Binary alloy on the honeycomb lattice, with V₁ and V₃

The infinite honeycomb lattice consists of the integer points (x, y) with x − y not divisible by 3, with metric R² = x² + xy + y². Each site has an occupation n = 0 or 1, and H = Σ V nᵢnⱼ, counting each pair once, with couplings labelled by symmetry class. A solute atom has n = 1, and a host atom n = 0.

class | R² | example | pairs per site
1 | 1 | (1,0) to (0,1) | 3/2
3 | 4 | (−1,0) to (1,0) | 3/2

Bound the least energy per site E₀ at each concentration θ from 0 to 1/2, for (V₁, V₃) = (3, −1).

With spatial averages θ = ⟨n⟩ and P = ⟨nᵢnⱼ⟩, the energy per site is E = (3/2)V₁P₁ + (3/2)V₃P₃. An inequality that holds in every state of a small cluster can be averaged over all the cluster's symmetry images. That makes it a linear constraint on these moments in any configuration, periodic or not. Below, a, b, c, … are the values on a cluster's sites, in order, and brackets give the classes of their pairs. Coexisting domains of two structures attain the chord between their points (θ, E). Kanamori's method proves a chord to be E₀ by writing E minus the chord as a sum of nonnegative terms.

For (3, −1), E = (9/2)P₁ − (3/2)P₃. A search of periodic cells suggests these structures, with moments (θ, P₁, P₃):
I: the pure host; (0, 0, 0); E = 0
II: solute atoms only at (0,1), (2,1), with periods (2,2), (−2,4) (8-site 2×2 cell); (1/4, 0, 1/4); E = −3/8
III: solute atoms only at (0,−1), (5,0), (0,1), (2,1), (1,3), (1,5), with periods (3,3), (−3,6) (18-site 3×3 cell); (1/3, 0, 2/9); E = −1/3
IV: solute atoms only at (2,−2), (0,−1), (−2,0), (2,0), (4,0), (0,1), (5,1), (−2,2), (1,2), (3,2), (−1,3), (0,4), with periods (4,4), (−4,8) (32-site 4×4 cell); (3/8, 0, 3/16); E = −9/32
V: solute atoms only at (1,−3), (2,−2), (0,−1), (−2,0), (2,0), (4,0), (8,0), (−6,1), (0,1), (5,1), (−2,2), (1,2), (3,2), (−1,3), (4,3), (−3,4), (0,4), (2,4), (1,6), (1,8), with periods (5,5), (−5,10) (50-site 5×5 cell); (2/5, 0, 4/25); E = −6/25
VI: solute atoms only at (0,−4), (1,−3), (−1,−2), (2,−2), (−3,−1), (0,−1), (4,−1), (6,−1), (−5,0), (−2,0), (2,0), (7,0), (−4,1), (0,1), (3,1), (5,1), (−2,2), (1,2), (6,2), (−4,3), (−1,3), (2,3), (4,3), (−3,4), (0,4), (−2,5), (1,5), (−1,6), (0,7), (2,7), with periods (−5,10), (8,5) (70-site cell); (3/7, 0, 13/105); E = −13/70
VII: solute atoms only at (0,−8), (1,−7), (2,−6), (3,−5), (0,−4), (4,−4), (−2,−3), (1,−3), (5,−3), (−1,−2), (2,−2), (−3,−1), (0,−1), (4,−1), (6,−1), (−5,0), (−2,0), (2,0), (7,0), (−4,1), (0,1), (3,1), (5,1), (8,1), (−6,2), (−2,2), (1,2), (6,2), (−4,3), (−1,3), (2,3), (4,3), (−3,4), (0,4), (5,4), (−2,5), (1,5), (3,5), (−1,6), (0,7), (2,7), (1,9), with periods (−6,12), (9,6) (96-site cell); (7/16, 0, 1/9); E = −1/6
VIII: solute atoms only where x − y ≡ 1 mod 3 (2-site cell); (1/2, 0, 0); E = 0

On the pair a (−1,0), b (1,0) [in class 3], L₁ = ⟨b(1−a)⟩ = θ − P₃ ≥ 0.
Chord I–II is exact, as E + (3/2)θ = (3/2)L₁ + (9/2)P₁ ≥ 0.
On the 5-site cluster a (1,0), b (2,0), c (−1,1), d (0,1), e (0,2), add these lines, whose means follow the arrows:
  2e − (a + c + d) → −θ
  3ab + ad + cd + de → 6P₁
  −3be → −3P₃
  ac + ce − 2ae → 0, in a further class 2, with R² = 3
Over 2⁵ states the least sum is −1, so L₂ = 1 − θ + 6P₁ − 3P₃ ≥ 0.
Chord II–III is exact, as E − ((1/2)θ − 1/2) = (1/2)L₂ + (3/2)P₁ ≥ 0.
On a (2,−2), b (0,−1), c (1,−1), d (3,−1), e (1,0), f (2,0), g (−1,1), k (0,1), l (2,1), m (0,2), add:
  −2(c + f + k) − 4e → −10θ
  4(ce + ef + ek) + 3(ac + bc + df + fl + gk + km) → 30P₁
  −2(af + bk + cd + cg + fm + kl) → −12P₃
  2(ab + dl + gm) − 2(ad + bg + lm) → 0, in class 2
Over 2¹⁰ states the least sum is −6, so L₃ = 3 − 5θ + 15P₁ − 6P₃ ≥ 0.
Chord III–IV is exact, as E − ((5/4)θ − 3/4) = (1/4)L₃ + (3/4)P₁ ≥ 0.
On a (0,−2), b (2,−2), c (0,−1), d (1,−1), e (3,−1), f (−1,0), g (1,0), k (2,0), l (−1,1), m (0,1), o (2,1), p (−2,2), r (0,2), add:
  b + r − (c + d + l + m) − 2(a + k + p) − 3g → −11θ
  3(cd + dg + ek + gk + gm + ko + lm) + 2(ac + lp) + bd + cf + fl + mr → 29P₁
  −(bk + de + kr + mo) − 2(cm + dl + fg) → −10P₃
  2(ad + mp) + eo − (be + cl + df + fm + or) → 0, in class 2
  ag + gp − (do + em) → 0, in a further class 4, with R² = 7
  ap − br → 0, in a further class 6, with R² = 12
  ef + fo − (ae + op) → 0, in a further class 7, with R² = 13
Over 2¹³ states the least sum is −6, so L₄ = 6 − 11θ + 29P₁ − 10P₃ ≥ 0.
Chord IV–V is exact, as E − ((33/20)θ − 9/10) = (3/20)L₄ + (3/20)P₁ ≥ 0.
On a cluster of 16 sites, optimized weights (not listed), checked on all 2¹⁶ states, give L₅ = 10 − 19θ + 45P₁ − 15P₃ ≥ 0.
Chord V–VI is exact, as E − ((19/10)θ − 1) = (1/10)L₅ ≥ 0.
On a (0,2), b (2,0), c (1,0), d (0,1) [bc, cd, da in class 1; ab in 3], one of a = b, b ≠ c, c ≠ d, d ≠ a must fail. Their failure rates obey (2θ − 2P₃) + 3(1 − 2θ + 2P₁) ≥ 1, or L₆ = 1 − 2θ + 3P₁ − P₃ ≥ 0.
Chord VI–VII is not proved: E − ((32/15)θ − 73/66) = (13/165)L₅ + (7/22)L₆ ≥ 0 falls 1/165 short.
Chord VII–VIII is not proved: E − ((8/3)θ − 89/66) = (1/33)L₅ + (23/22)L₆ ≥ 0 falls 1/66 short, at moments (5/11, 0, 1/11) for which no structure was found.

The formation energies E − 3θ are −9/8 (II), −4/3 (III), −45/32 (IV), −36/25 (V), −103/70 (VI), −71/48 (VII) and −3/2 (VIII). A linear program at fixed θ also bounds E₀, starting from the range that the one-site moment leaves each term alone (Fréchet's inequalities). The table gives its bound at the θ of II, III, IV, V, VI, VII and VIII as larger clusters are admitted, and the worst gap there, relative to the 3/4 by which VIII beats a random arrangement with the same θ, which has E = 3/4.

θ | 1/4 | 1/3 | 3/8 | 2/5 | 3/7 | 7/16 | 1/2 | gap
each term alone (Fréchet) | −3/8 | −1/2 | −9/16 | −3/5 | −9/14 | −21/32 | −3/4 | 100%
plus L on ≤ 4 sites | −3/8 | −1/2 | −3/8 | −3/10 | −3/14 | −3/16 | 0 | 22%
plus L on ≤ 5 sites | −3/8 | −1/3 | −5/16 | −3/10 | −3/14 | −3/16 | 0 | 8.0%
plus L on ≤ 10 sites | −3/8 | −1/3 | −9/32 | −1/4 | −3/14 | −3/16 | 0 | 3.8%
plus L on ≤ 13 sites | −3/8 | −1/3 | −9/32 | −6/25 | −27/140 | −57/320 | 0 | 1.5%
plus L on ≤ 16 sites | −3/8 | −1/3 | −9/32 | −6/25 | −13/70 | −27/160 | 0 | 0.28%

The searches whose results were kept took 2 s.